Is there a gap in a qutrit chain with the moves 01 ↔ 10, 11 ↔ 22 and 12 ↔ 21?

Each site of an infinite chain has the states |0⟩, |1⟩, |2⟩, and H = Σhᵢ, where hᵢ acts on 2 consecutive sites as P₁ + P₂ + P₃ + P₄, with orthogonal projectors on
P₁: |01⟩ − 2|10⟩
P₂: 3|11⟩ − |22⟩
P₃: |12⟩ − |21⟩
P₄: |02⟩
Bound Δ, the infimum of the positive spectrum over all finite defects and domain walls between zero-energy states.

All bounds are rounded outwards (lower ones down, upper ones up). The percentage width comes from the printed bounds, as does the percentage after “at least”, which is rounded down.

The moves conserve the count N(1) + N(2). Up to period 3, the repeating pattern on which no term acts is 0.

Upper bounds. H maps a finite defect in such patterns only to other shapes and positions of it, and any positive level among these is at least Δ (z is the Bloch phase per step, tried at ±1). A search of hundreds of defects for low levels gave this example:
- …000 1 000… only hops, in steps of 1. On it 5H = 5 − 2z − 2z⁻¹. At z = 1 this is 1/5.

On 3 sites, h₁+h₂ splits the strings on which it acts into connected classes:
001 010 100: [[1,−2,0], [−2,5,−2], [0,−2,4]]/5, eigenvalues 0, 3/5, 7/5
002 (and 2 more with this spectrum): 1
011 022 101 110 220: [[11,−3,−4,0,0], [−3,11,0,0,0], [−4,0,10,−4,0], [0,0,−4,17,−3], [0,0,0,−3,1]]/10, characteristic polynomial (x − 1)(625x⁴ − 2500x³ + 3025x² − 1050x + 36), eigenvalues 0.0384, 0.515, 1, 1.49, …
012 021 102: [[7,−5,−4], [−5,15,0], [−4,0,18]]/10, characteristic polynomial (x − 2)(5x² − 10x + 3), eigenvalues (5 − √10)/5, (5 + √10)/5, 2
111 122 212 221 (and 1 more with this spectrum): [[18,−3,0,−3], [−3,6,−5,0], [0,−5,10,−5], [−3,0,−5,6]]/10, eigenvalues 0, 3/5, 7/5, 2
120 201 210: [[5,0,−5], [0,2,−4], [−5,−4,13]]/10, characteristic polynomial x(5x² − 10x + 3), eigenvalues 0, (5 − √10)/5, (5 + √10)/5

Lower bounds. Let εₘ be the least nonzero level of m consecutive terms with open ends. Terms more than 1 apart commute, so their products are ≥ 0, and ‖h‖ ≤ 1. Squaring the block and adding its translates, as Knabe did, then gives Δ ≥ (mεₘ − 1)/(m − 1), which no length below makes positive. More flexibly, a semidefinite program makes Σᵢⱼhᵢhⱼ/(m − |i − j|) − γΣhᵢ/m + Y⊗1 − 1⊗Y ≥ 0 on the block, where Y acts on the excited states of m − 1 terms, within each class of strings that they connect. Over all translates Y cancels and only distant products are missing, so H² ≥ γH and Δ ≥ γ.
m | largest matrix | εₘ ≥ | in the class of | unknowns in Y | γ | seconds
2 | 5 | 0.0384 | 011 | 4 | fails (≈ −0.75) | 0.03
3 | 12 | 0.0248 | 0111 | 42 | fails (≈ −0.014) | 0.07
4 | 28 | 0.0326 | 11120 | 299 | 0.0494 | 0.3
5 | 66 | 0.0359 | 011111 | 1968 | 0.0682 | 3
6 | 168 | 0.0375 | 1111120 | – | not run | 0.2

What mattered at m = 5. Each version of that inequality is limited by a worst block state (uncertified), whose products at distance 0, 1, … add up to about the best γ, in units of its energy. With Y = 0 it has 44, 52, 4, <1, ≈0% of its energy on successive terms, whereas Y forces equal shares.
version | % of its energy in the leading parts of h | products by distance | γ
Y = 0 | P₁: 58, P₂: 42, the rest: <1 | 1.000, −1.245, 0.063, 0.003, 0.0002 | none
no products beyond distance 1 | P₁: 54, P₂: 23, P₃: 23, the rest: <1 | 1.000, −1.014 | none
full | P₁: 53, P₂: 24, P₃: 23, the rest: <1 | 1.0000, −0.9874, 0.0490, 0.0057, 0.0009 | 0.0682

So 0.0682 ≤ Δ ≤ 1/5, a width of 66% of the upper bound. The level ε₆ ≤ 0.0376, with <1, 1, 3, 23, 50, 23% of its energy on successive terms, lies at least 44% below Δ: the ends put it inside the bulk gap.